Low levels of a sum of two powers, bounded by tangent power laws

In the continuum in three dimensions, H = −∇² + V(r) (ħ = 1, mass ½), with V(r) = r^(3/2) − 15/√r. A level (n,ℓ) has n radial nodes and angular momentum ℓ. Bound (0,0), (0,1), (1,0), (0,2), (1,1), (0,3), (0,4), (1,3) and (3,0), with errors relative to each level's kinetic energy.

Bounds are rounded outwards (lower ones down, upper ones up). Errors and gaps come from the printed numbers.

Here V′ = 7.5/r^(3/2) + 1.5√r is positive, and V″ = 0.75(1 − 15/r²)/√r. If V is a convex function of h(r), each tangent c + a h lies below V and bounds every level from below, by min–max. Concavity gives upper bounds. Any contact radius t is valid. The tables round the best t, and give the tangent's a and c, the level in the potential a h, and the bound that results. Errors are measured from the middle of the node count's intervals, in the last table.

For h = −1/r, rV″ + 2V′ = 3.75(1 + r²)/r^(3/2) is positive, so V is convex in h. Then a = 1.5√t (5 + t²) and c = 2.5(t² − 3)/√t. The Coulomb levels give E ≥ c − 0.25a²/N², with N = n + ℓ + 1. This is best where t³V′ = 1.5t^(3/2) (5 + t²) equals 2N².
level | N | t | a | c | level of a h | lower | error
(0,0) | 1 | 0.41 | 4.964 | −11.057 | −6.160 | −17.22 | 26%
(0,1) | 2 | 0.94 | 8.557 | −5.457 | −4.576 | −10.04 | 17%
(1,0) | 2 | 0.94 | 8.557 | −5.457 | −4.576 | −10.04 | 47%
(0,2) | 3 | 1.43 | 12.637 | −1.997 | −4.436 | −6.44 | 14%
(1,1) | 3 | 1.43 | 12.637 | −1.997 | −4.436 | −6.44 | 38%
(0,3) | 4 | 1.86 | 17.306 | 0.842 | −4.680 | −3.84 | 13%
(0,4) | 5 | 2.2 | 21.893 | 3.101 | −4.793 | −1.70 | 11%
(1,3) | 5 | 2.2 | 21.893 | 3.101 | −4.793 | −1.70 | 30%
(3,0) | 4 | 1.86 | 17.306 | 0.842 | −4.680 | −3.84 | 66%

For h = r², rV″ − V′ = −0.75(25 + r²)/r^(3/2) is negative, so V is concave in h. Then a = 0.75(5/t² + 1)/√t and c = 0.25(t² − 75)/√t. The oscillator gives E ≤ c + M√a, with M = 4n + 2ℓ + 3. This is best where t³V′ = 1.5t^(3/2) (5 + t²) equals 0.5M².
level | M | t | a | c | level of a h | upper | error
(0,0) | 3 | 0.67 | 11.122 | −22.770 | 10.005 | −12.76 | 50%
(0,1) | 5 | 1.19 | 3.115 | −16.864 | 8.825 | −8.03 | 26%
(1,0) | 7 | 1.65 | 1.6562 | −14.067 | 9.009 | −5.05 | 53%
(0,2) | 7 | 1.65 | 1.6562 | −14.067 | 9.009 | −5.05 | 16%
(1,1) | 9 | 2 | 1.19324 | −12.5511 | 9.8312 | −2.71 | 35%
(0,3) | 9 | 2 | 1.19324 | −12.5511 | 9.8312 | −2.71 | 11%
(0,4) | 11 | 2.4 | 0.90437 | −11.174 | 10.461 | −0.71 | 7.5%
(1,3) | 13 | 2.7 | 0.76949 | −10.302 | 11.404 | 1.11 | 19%
(3,0) | 15 | 3 | 0.67358 | −9.526 | 12.311 | 2.79 | 40%

For h = −1/√r, rV″ + 3V′/2 = 3√r is positive, so V is convex in h. Then a = 15 + 3t² and c = 4t^(3/2). By scaling, E ≥ c + ε a^(4/3), where ε is a node-count bound for −∇² − 1/√r.
level | ε | t | a | c | level of a h | lower | error
(0,0) | −0.43805 | 0.47 | 15.6627 | 1.289 | −17.166 | −15.88 | 3.1%
(0,1) | −0.28662 | 1 | 18.000 | 4.000 | −13.521 | −9.53 | 6.0%
(1,0) | −0.26321 | 1.14 | 18.899 | 4.869 | −13.250 | −8.39 | 14%
(0,2) | −0.22151 | 1.48 | 21.571 | 7.202 | −13.301 | −6.10 | 7.0%
(1,1) | −0.20981 | 1.6 | 22.680 | 8.095 | −13.469 | −5.38 | 17%
(0,3) | −0.18401 | 1.9 | 25.830 | 10.476 | −14.050 | −3.58 | 7.2%
(0,4) | −0.15918 | 2.3 | 30.870 | 13.952 | −15.415 | −1.47 | 7.0%
(1,3) | −0.15424 | 2.4 | 32.280 | 14.872 | −15.853 | −0.99 | 18%
(3,0) | −0.16171 | 2.2 | 29.520 | 13.0525 | −14.7534 | −1.71 | 32%

For h = r^(3/2), rV″ − V′/2 = −15/r^(3/2) is negative, so V is concave in h. Then a = 5/t² + 1 and c = −20/√t. By scaling, E ≤ c + ε a^(4/7), where ε is a node-count bound for −∇² + r^(3/2).
level | ε | t | a | c | level of a h | upper | error
(0,0) | 2.7081 | 0.64 | 13.207 | −25.000 | 11.834 | −13.16 | 43%
(0,1) | 4.2509 | 1.16 | 4.7158 | −18.570 | 10.313 | −8.25 | 21%
(1,0) | 5.5857 | 1.59 | 2.9778 | −15.861 | 10.420 | −5.44 | 46%
(0,2) | 5.7052 | 1.62 | 2.9052 | −15.713 | 10.494 | −5.21 | 12%
(1,1) | 6.9661 | 1.99 | 2.262594 | −14.17762 | 11.10765 | −3.06 | 28%
(0,3) | 7.1001 | 2 | 2.2500 | −14.142 | 11.285 | −2.85 | 7.7%
(0,4) | 8.4507 | 2.4 | 1.86806 | −12.910 | 12.077 | −0.83 | 5.2%
(1,3) | 9.6237 | 2.7 | 1.68587 | −12.172 | 12.970 | 0.80 | 13%
(3,0) | 10.732 | 2.9 | 1.5945 | −11.744 | 14.011 | 2.27 | 32%

A validated node count gives the true levels. They are shown with the gap between the best bounds above, the uncertified kinetic energy and mean radius, and the local power 1 + rV″/V′ there:
level | E between | envelope gap | ⟨T⟩ | ⟨r⟩ | power
(0,0) | −15.700 and −15.699 | 46% | 5.88 | 0.582 | −0.37
(0,1) | −9.247 and −9.246 | 27% | 4.71 | 1.10 | −0.11
(1,0) | −7.703 and −7.702 | 59% | 4.96 | 1.41 | 0.07
(0,2) | −5.778 and −5.777 | 19% | 4.64 | 1.57 | 0.16
(1,1) | −4.500 and −4.499 | 46% | 5.08 | 1.85 | 0.31
(0,3) | −3.229 and −3.228 | 15% | 4.89 | 1.98 | 0.38
(0,4) | −1.105 and −1.104 | 12% | 5.25 | 2.34 | 0.55
(1,3) | 0.046 and 0.047 | 31% | 5.74 | 2.56 | 0.63
(3,0) | 0.274 and 0.275 | 64% | 6.26 | 2.70 | 0.69

Of the eight steps between these levels in order of energy, the envelopes prove (0,0) < (0,1) and (0,3) < (0,4). Convexity in −1/r itself (Baumgartner–Grosse–Martin) puts (1,0) above (0,1), (1,1) above (0,2) and (1,3) above (0,4), in fact by 1.5, 1.3 and 1.2. Concavity in r² puts (1,0) below (0,2) and (1,1) below (0,3), in fact by 1.9 and 1.3.